Inner projections for two electrons on a 4-sphere

Two electrons on the surface of a 4-sphere in ℝ⁵ have H = −½(∇₁² + ∇₂²) + V, with V = 1/r along the chord r, for unit radius. For a radius of 1 bohr the energy is E hartree. E is the third level of symmetry ¹P°, whose states are functions of r times z₁ + z₂.

Bounds are rounded outwards (lower ones down, upper ones up). Gaps come from the printed numbers.

Write the state as f(r) times the free state with orbital momenta 0 and 1. On f, H = 2 + K + V, and means ⟨…⟩ have the weight r³(4 − r²)² on [0, 2]. Here Krᵏ = ¼k(k + 8) rᵏ − k(k + 2) rᵏ⁻², so Kr = −3/r + (9/4)r, Kr² = −8 + 5r², Kr³ = −15r + (33/4)r³ and Kr⁴ = −24r² + 12r⁴. Its levels are 0, 5, 12, 21, 32, … ⟨Krᵏ⟩ = 0 and ⟨r⟩ = 128/105 give ⟨r⁻¹⟩ = 32/35, ⟨r²⟩ = 8/5, ⟨r³⟩ = 512/231, ⟨r⁴⟩ = 16/5, ⟨r⁵⟩ = 2048/429, ⟨r⁶⟩ = 256/35, ⟨r⁷⟩ = 8192/715, ⟨r⁸⟩ = 128/7 and ⟨r⁹⟩ = 32768/1105.

Schwarz's inequality gives V ≥ |g⟩⟨g|/⟨g²/V⟩ for any g. Choosing g = (K − ε)f makes this weaker repulsion solvable: it lifts as many of K's levels above ε as the quadratic form G = ⟨fg⟩ + ⟨g²/V⟩ has negative directions. Try f = 1 − (3/2)r² + (7/16)r⁴, with Kf = 12 − 18r² + (21/4)r⁴ and 1/V = r:
⟨f²⟩ = ⟨1 − 3r² + (25/8)r⁴ − (21/16)r⁶ + (49/256)r⁸⟩ = 1 − 24/5 + 10 − 48/5 + 7/2 = 1/10
⟨rf²⟩ = ⟨r − 3r³ + (25/8)r⁵ − (21/16)r⁷ + (49/256)r⁹⟩ = 128/105 − 512/77 + 6400/429 − 10752/715 + 6272/1105 = 1536/12155.
So G = (1536/12155)(ε − 12)² − (1/10)(ε − 12), negative from 12.000 to 12.791. Hence E − 2 ≥ 12.791.

At ε = 13.097, one of three levels must be lifted:
f = 1 + 0.221r − 1.283r² − 0.7004r³ + 0.7317r⁴
g = −0.663/r − 2.833 + 8.108813r − 7.172349r² + 3.3948388r³ − 0.8026749r⁴
⟨fg⟩ ≈ −0.146644
⟨g²/V⟩ ≈ 0.146525.
G ≈ −0.000119 < 0, so E − 2 ≥ 13.097. Bazley's projection on 3, 4, 8, 16 and 32 of K's eigenfunctions gives 12.900, 13.018, 13.087, 13.0973 and 13.09885.

Building f from the first n of 1, r, r², …, with Rayleigh–Ritz in the same, encloses E − 2. Gaps are relative to V's shift of this level, about 1.10.
n | lower | upper | gap | time
6 | 13.0990968 | 13.0991010 | 0.00038% | 30 ms
8 | 13.09910088731 | 13.09910088799 | 6.2×10⁻⁸% | 30 ms
So 15.09910088731 ≤ E ≤ 15.09910088799.